A Schur complement for the quantum dimer model on a graph of ten sites and 18 bonds

The bonds ⟨ij⟩ are 1–2, 1–3, 2–4, 2–5, 2–6, 3–6, 3–7, 3–8, 4–6, 4–8, 5–6, 5–7, 5–8, 5–9, 6–7, 6–8, 8–10, 9–10. The states are the coverings of all sites by disjoint bonds. Each way of re-pairing two dimers has amplitude −t, and adds v to the energy of the covering that allows it. Enclose the lowest eigenvalue E₀ for
  (a) t = 1; v = −4
  (b) t = 2; v = −1
  (c) t = 3; v = −2

Bounds, including intermediate ones, are rounded outwards (lower ones down, upper ones up). Percentages come from the rounded numbers as printed.

(a) No off-diagonal element is positive, so by Perron–Frobenius some ground state is nonnegative and has every symmetry. Up to the site permutation (2 3)(4 7)(5 8)(9 10), the amplitudes (with their weights) are ψ₁ on [1–2 3–6 4–8 5–7 9–10] (2), ψ₂ on [1–2 3–7 4–6 5–8 9–10] (2), ψ₃ on [1–2 3–7 4–6 5–9 8–10] (2), ψ₄ on [1–2 3–7 4–8 5–6 9–10] (2), ψ₅ on [1–2 3–8 4–6 5–7 9–10] (2). The weight w counts the configurations that share an amplitude. H is symmetric for the squared norm Σ wψ², and ⟨H⟩ = Σ wψ(Hψ)/Σ wψ². On the amplitudes, H acts as
  (Hψ)₁ = −13ψ₁ − ψ₄ − ψ₅
  (Hψ)₂ = −12ψ₂ − ψ₃ − ψ₄ − ψ₅
  (Hψ)₃ = −ψ₂ − 4ψ₃
  (Hψ)₄ = −ψ₁ − ψ₂ − 8ψ₄
  (Hψ)₅ = −ψ₁ − ψ₂ − 8ψ₅

Single out ψ₁, which has the lowest diagonal entry. Call its index a, and write Hₐₖ for the coefficient of ψₖ in (Hψ)ₐ. The block Q of the other amplitudes has no positive off-diagonal element. So for any positive vector u, it exceeds the diagonal matrix of the ratios dₖ = (Qu)ₖ/uₖ by a sum of squares. Eliminating those amplitudes then proves H ≥ E, if E is below every dₖ and Σₖ HₐₖHₖₐ/(dₖ − E) ≤ Hₐₐ − E. With u = (5, 1, 3, 3) the ratios are −67/5, −9, −29/3, −29/3, and E = −13.52 passes:
  1/(−29/3 + 13.52) + 1/(−29/3 + 13.52) ≤ 0.5191 ≤ −13 + 13.52 = 0.52.

For an upper bound, ψ = (20, 7, 1, 5, 5) has Hψ = (−270, −95, −11, −67, −67) and ⟨H⟩ = (−10800 − 1330 − 22 − 670 − 670)/(800 + 98 + 2 + 50 + 50) = −13.492. Second-order perturbation theory, Hₐₐ − Σₖ HₐₖHₖₐ/(Hₖₖ − Hₐₐ), gives −13 − 1/5 − 1/5 = −13.4, provably too high.

Hence −13.52 ≤ E₀ ≤ −13.492, a gap of 1.9% of the trial energy's depth below the best unsymmetrized configuration (at −12). Numerically (uncertified) E₀ ≈ −13.4935, so the lower bound has 95% of the slack.

(b) Now
  (Hψ)₁ = −5ψ₁ − 2ψ₄ − 2ψ₅
  (Hψ)₂ = −3ψ₂ − 2ψ₃ − 2ψ₄ − 2ψ₅
  (Hψ)₃ = −2ψ₂ − ψ₃
  (Hψ)₄ = −2ψ₁ − 2ψ₂ − 2ψ₄
  (Hψ)₅ = −2ψ₁ − 2ψ₂ − 2ψ₅

Single out ψ₁. With u = (8, 3, 7, 7) the ratios are −29/4, −19/3, −30/7, −30/7, and E = −7.5 passes:
  4/(−30/7 + 7.5) + 4/(−30/7 + 7.5) ≤ 2.4889 ≤ −5 + 7.5 = 2.5.

With u = (15, 5, 14, 14) the ratios are −37/5, −7, −29/7, −29/7, and E = −7.44 passes:
  4/(−29/7 + 7.44) + 4/(−29/7 + 7.44) ≤ 2.4264 ≤ −5 + 7.44 = 2.44.

For an upper bound, ψ = (5, 3, 1, 3, 3) has Hψ = (−37, −23, −7, −22, −22) and ⟨H⟩ = (−370 − 138 − 14 − 132 − 132)/(50 + 18 + 2 + 18 + 18) = −393/53 ≤ −7.4150. Second-order perturbation theory gives −5 − 4/3 − 4/3 ≈ −7.667, provably too low.

Hence −7.44 ≤ E₀ ≤ −7.4150, a gap of 0.57% of the trial energy's depth below the best unsymmetrized configuration (at −3). Numerically E₀ ≈ −7.4176, so the lower bound has 90% of the slack.

(c) Now
  (Hψ)₁ = −9ψ₁ − 3ψ₄ − 3ψ₅
  (Hψ)₂ = −6ψ₂ − 3ψ₃ − 3ψ₄ − 3ψ₅
  (Hψ)₃ = −3ψ₂ − 2ψ₃
  (Hψ)₄ = −3ψ₁ − 3ψ₂ − 4ψ₄
  (Hψ)₅ = −3ψ₁ − 3ψ₂ − 4ψ₅

Single out ψ₁. With u = (8, 3, 7, 7) the ratios are −99/8, −10, −52/7, −52/7, and E = −12.53 passes:
  9/(−52/7 + 12.53) + 9/(−52/7 + 12.53) ≤ 3.5285 ≤ −9 + 12.53 = 3.53.

With u = (24, 7, 22, 22) the ratios are −99/8, −86/7, −80/11, −80/11, and E = −12.47 passes:
  9/(−80/11 + 12.47) + 9/(−80/11 + 12.47) ≤ 3.4634 ≤ −9 + 12.47 = 3.47.

For an upper bound, ψ = (12, 7, 2, 7, 7) has Hψ = (−150, −90, −25, −85, −85) and ⟨H⟩ = (−3600 − 1260 − 100 − 1190 − 1190)/(288 + 98 + 8 + 98 + 98) = −734/59 ≤ −12.4406. Second-order perturbation theory gives −9 − 9/5 − 9/5 = −12.6, provably too low.

Hence −12.47 ≤ E₀ ≤ −12.4406, a gap of 0.46% of the trial energy's depth below the best unsymmetrized configuration (at −6). Numerically E₀ ≈ −12.4462, so the lower bound has 81% of the slack.